Bosons at fillings 2/3, 2 and 30 of the lowest Landau level, with V₀ = 1, V₂ = 0.2, V₄ = 1 and V₆ = 0.2

Spinless bosons on the infinite plane are confined to the lowest Landau level, with ν particles per flux quantum. A pair with relative angular momentum m costs Vₘ, with V₀ = 1, V₂ = 0.2, V₄ = 1 and V₆ = 0.2, and all others zero. We bound e, the least energy per particle, in this projected model.

Bounds are rounded outwards: lower ones down, and upper ones (the trial states' energies) up. Gaps and percentages come from the printed numbers.

The guiding centres Rⱼ have a structure factor s = ⟨|Σⱼ exp(ik·Rⱼ)|²⟩/N ≥ 0, averaged over angles and without the mean density's peak. Write x = k² and [f] = ∫s f exp(−x/2) dx. A particle has on average aₘ = 2ν − 2(−1)ᵐ + [Lₘ] ≥ 0 partners of relative angular momentum m, with Laguerre's Lₘ(x). The statistics make aₘ = 0 for odd m. With U = L₀ + 0.2L₂ + L₄ + 0.2L₆ = 12/5 − (28/5)x + (23/5)x² − (4/3)x³ + (1/6)x⁴ − (1/100)x⁵ + (1/3600)x⁶, e = ½ΣVₘaₘ = 2.4ν − 2.4 + [U]/2. Since s ≥ 0, any W ≤ U has [W] ≤ [U]. A certificate is a W whose moment the constraints bound from below. Interval arithmetic proves each inequality for all x > 0.

ν = 2/3.
W = 0.31L₀ − 0.37L₁ − 0.1L₃ + 0.95L₄ − 0.02L₅ + 0.19L₆ = 0.96 − 4.17x + 8.05x²/2 − 7.3x³/6 + 3.7x⁴/24 − 1.12x⁵/120 + 0.19x⁶/720 ≤ U

x | 0.5 | 1 | 2 | 3.6 | 6.8 | 10 | 14.7
U | 0.593 | 0.224 | 1.298 | 2.200 | −3.793 | 17.51 | 400
W | −0.261 | −0.257 | 1.172 | 2.172 | −3.820 | 17.32 | 400

So [W] = 3.88 − 1.92ν + 0.31a₀ + 0.95a₄ + 0.19a₆, and e ≥ −0.8 + 1.3 = 0.5.

ν = 2.
W = 0.2L₁ − 0.4L₃ + 0.52L₄ − 0.3L₅ = 0.02 + 0.42x − 1.08x²/2 + 1.32x³/6 − 0.98x⁴/24 + 0.3x⁵/120 ≤ U

x | 0.5 | 1 | 2 | 4 | 6.8 | 10 | 15
U | 0.593 | 0.224 | 1.298 | 1.831 | −3.793 | 17.51 | 461
W | 0.120 | 0.082 | −0.113 | −0.753 | −3.878 | 11.89 | 459

So [W] = 2.04 − 0.04ν + 0.52a₄, and e ≥ 2.4 + 0.98 = 3.38.

ν = 30.
W = 0.32L₁ − 0.44L₃ + 0.45L₄ − 0.36L₅ = −0.03 + x − 2.22x²/2 + 2.24x³/6 − 1.35x⁴/24 + 0.36x⁵/120 ≤ U

x | 0.5 | 0.9 | 2 | 4 | 6.9 | 10 | 15.7
U | 0.593 | 0.218 | 1.298 | 1.831 | −3.887 | 17.51 | 636
W | 0.236 | 0.208 | −0.287 | −1.225 | −3.915 | 9.803 | 631

So [W] = 1.86 + 0.06ν + 0.45a₄, and e ≥ 69.6 + 1.83 = 71.43.

From above, a condensate with one vortex in each cell of area 2π has e = νΣU(G²) exp(−G²/2), over all reciprocal vectors. The triangular lattice's first shells, of six each, have G² = 4π/√3 times 1, 3 and 4, where U = −4.012, 6402 and 49440. The table sums all shells, unrounded. Laughlin's 1/p state has aₘ = 0 for m < p, so its energy is at most the largest that the constraints then allow.

State | ν = 2/3 | ν = 2 | ν = 30
triangular vortex lattice | 1.76 | 5.26 | 78.90
square vortex lattice | 2.14 | 6.40 | 95.94
domains of Laughlin's 1/2 and a vortex lattice | 2.17 (lattice at ν = 3/4) | 5.81 (lattice at ν = 9/4) | –

Optimized lower bounds follow, first from the pair constraints up to a given m, and last with one group of them left out.

Constraints | ν = 2/3 | ν = 2 | ν = 30 | Time
m ≤ 6 | 0.51 | 3.43 | 71.80 | 0.02 s
m ≤ 7 | 0.51 | 3.43 | 71.80 | 0.03 s
m ≤ 11 | 0.63 | 4.08 | 77.36 | 0.04 s
m ≤ 15 | 0.69 | 4.10 | 77.43 | 0.05 s
m ≤ 19 | 0.69 | 4.10 | 77.44 | 0.06 s
m ≤ 19 without the statistics' zeros | 0 | 1.91 | 55.41 | –
m ≤ 19 without aₘ ≥ 0 | −1.04 | 1.97 | 65.20 | –

With gaps relative to the best trial energy:
At ν = 2/3, 0.69 ≤ e ≤ 1.76 (61%).
At ν = 2, 4.10 ≤ e ≤ 5.26 (22%).
At ν = 30, 77.44 ≤ e ≤ 78.90 (1.9%).

The first amplitudes at the relaxations' optima are uncertified, and 0 means under 0.0005.

m | 0 | 2 | 4 | 6
ν = 2/3: aₘ with pair constraints | 0 | 5.26 | 0 | 1.69
in the best trial state | 1.55 | 4.09 | 0 | 5.71
ν = 2: aₘ with pair constraints | 3.03 | 13.55 | 0 | 12.36
in the best trial state | 4.64 | 12.26 | 0 | 17.14
ν = 30: aₘ with pair constraints | 81.90 | 175.38 | 0 | 189.51
in the best trial state | 69.58 | 183.94 | 0 | 257.13